Freezing one spin at a time: a lower bound for the dianion of m-xylylene in the Hubbard model

The neutral parent is C₈H₈, with the SMILES [CH2]c1cccc([CH2])c1. Its eight carbons, numbered in that order, have one π orbital each, and the eight bonds are 1–2–…–7, 2–8 and 6–8. The Hamiltonian is H = −t Σ hᵢⱼ + U Σ nᵢ↑nᵢ↓, where hᵢⱼ = Σσ (c†ᵢσ cⱼσ + h.c.) hops along a bond. Here t = 1 and U = 1, so energies are in units of t.

We bound E₀, the lowest energy of this finite lattice model with 10 π electrons, from below using only 8×8 matrices.

Bounds are rounded outwards (lower ones down, upper ones up), unless marked “about”. Gaps and percentages come from the printed numbers.

The Hückel levels are ±2.175, ±1.414, ±1.126 and 0 (twice), so 10 free electrons close a shell below a gap of 1.126. Minimizing the one-body part and the interaction separately gives about −7.43. From above, the best determinant found gives −6.2225 and a Lanczos vector of spin 0 over 3136 determinants gives E₀ ≤ −6.3301, a correlation energy of 0.1076.

Every multiplet has a state with five electrons of each spin. Write H = H↑ + H↓, where H↑ has the up spins' one-body terms and half of the interaction. The down electrons don't move in H↑ (a Falicov–Kimball model), so its minimum is found by freezing them on five atoms, raising those by 0.5, and filling the lowest five levels. H↓ has the same minimum. There are 56 patterns, in 31 symmetry classes, and all were bounded in interval arithmetic in <0.01 s. These are the lowest eight and the highest two. A bond is cut if just one of its ends holds a frozen electron.

frozen on | equivalent patterns | bonds cut | moving electrons there | energy ≥
{2, 3, 4, 5, 6} | 1 | 4 | 2.58 | −3.3844
{2, 3, 4, 6, 8} | 2 | 4 | 2.60 | −3.3721
{2, 3, 5, 6, 8} | 1 | 4 | 2.67 | −3.3208
{1, 2, 3, 4, 6} | 2 | 5 | 2.70 | −3.3134
{1, 2, 4, 5, 6} | 2 | 5 | 2.72 | −3.3091
{2, 3, 4, 5, 8} | 2 | 3 | 2.72 | −3.3065
{1, 2, 4, 6, 8} | 2 | 5 | 2.75 | −3.2893
{1, 2, 3, 5, 6} | 2 | 5 | 2.84 | −3.2467
{1, 2, 3, 7, 8} | 2 | 3 | 3.18 | −3.0754
{1, 3, 5, 7, 8} | 1 | 8 | 3.25 | −3.0293

With {2, 3, 4, 5, 6} frozen, the filled levels are −1.826, −1.071, −0.746, 0 and 0.258, and the next is 1.500. Before rounding, the filled levels add up to the table's first energy, so E₀ ≥ 2×(−3.3844) = −6.7688. That closes 60% of the distance from −7.43 to the upper bound and leaves 408% of the correlation energy.

Nothing yet makes the frozen and the moving electrons share one density, as the two spins do at Sᶻ = 0 in any multiplet. Adding Σ wᵢ(nᵢ↑ − nᵢ↓) to H↑ and subtracting it from H↓ leaves H unchanged, and keeps the halves mirror images. A moving electron now pays wᵢ and a frozen one −wᵢ. The table gives mean densities per spin and atom for the pattern above, each rounded on its own, and tuned values of w, with w₁ = 0.

equivalent atoms | frozen | moving | trial state | w
1, 7 | 0 | 0.85 | 0.75 | 0
2, 6 | 1 | 0.45 | 0.53 | −0.13
3, 5 | 1 | 0.60 | 0.62 | −0.07
4 | 1 | 0.48 | 0.53 | −0.12
8 | 0 | 0.72 | 0.66 | −0.05

lowest patterns now | bonds cut | filled levels' sum ≥ | Σw over the pattern | energy ≥
{2, 3, 5, 6, 8} | 4 | −3.6263 | −0.45 | −3.1763
{1, 2, 4, 6, 7} | 6 | −3.5553 | −0.38 | −3.1753
{1, 3, 4, 6, 8} | 6 | −3.5446 | −0.37 | −3.1746
{1, 3, 5, 6, 8} | 6 | −3.4944 | −0.32 | −3.1744
{2, 3, 4, 5, 8} | 3 | −3.6130 | −0.44 | −3.1730
{1, 3, 5, 7, 8} | 8 | −3.3630 | −0.19 | −3.1730

So E₀ ≥ 2×(−3.1763) = −6.3526, and the gap shrinks by 95%, to 21% of the correlation energy. For other U and electron numbers N the same steps give:

U | N | a lowest pattern at w = 0 | bonds cut | E₀ ≥ | with tuned w | E₀ ≤ (determinant)
−4 | 10 | {1, 3, 5, 7, 8} | 8 | −25.265 | −24.750 | −23.709
0.5 | 10 | {2, 3, 4, 5, 6} | 4 | −8.079 | −7.857 | −7.822
2 | 10 | {2, 3, 4, 5, 6} | 4 | −4.253 | −3.544 | −3.042
4 | 10 | {2, 3, 4, 5, 6} | 4 | 0.472 | 1.424 | 2.784
8 | 10 | {2, 3, 4, 5, 6} | 4 | 9.242 | 10.022 | 12.040
16 | 10 | {2, 3, 4, 5, 6} | 4 | 25.824 | 26.265 | 28.323
1 | 8 | {1, 3, 5, 6} | 6 | −7.911 | −7.911 | −7.690
1 | 12 | {1, 2, 3, 5, 6, 8} | 3 | −2.961 | −2.729 | −2.579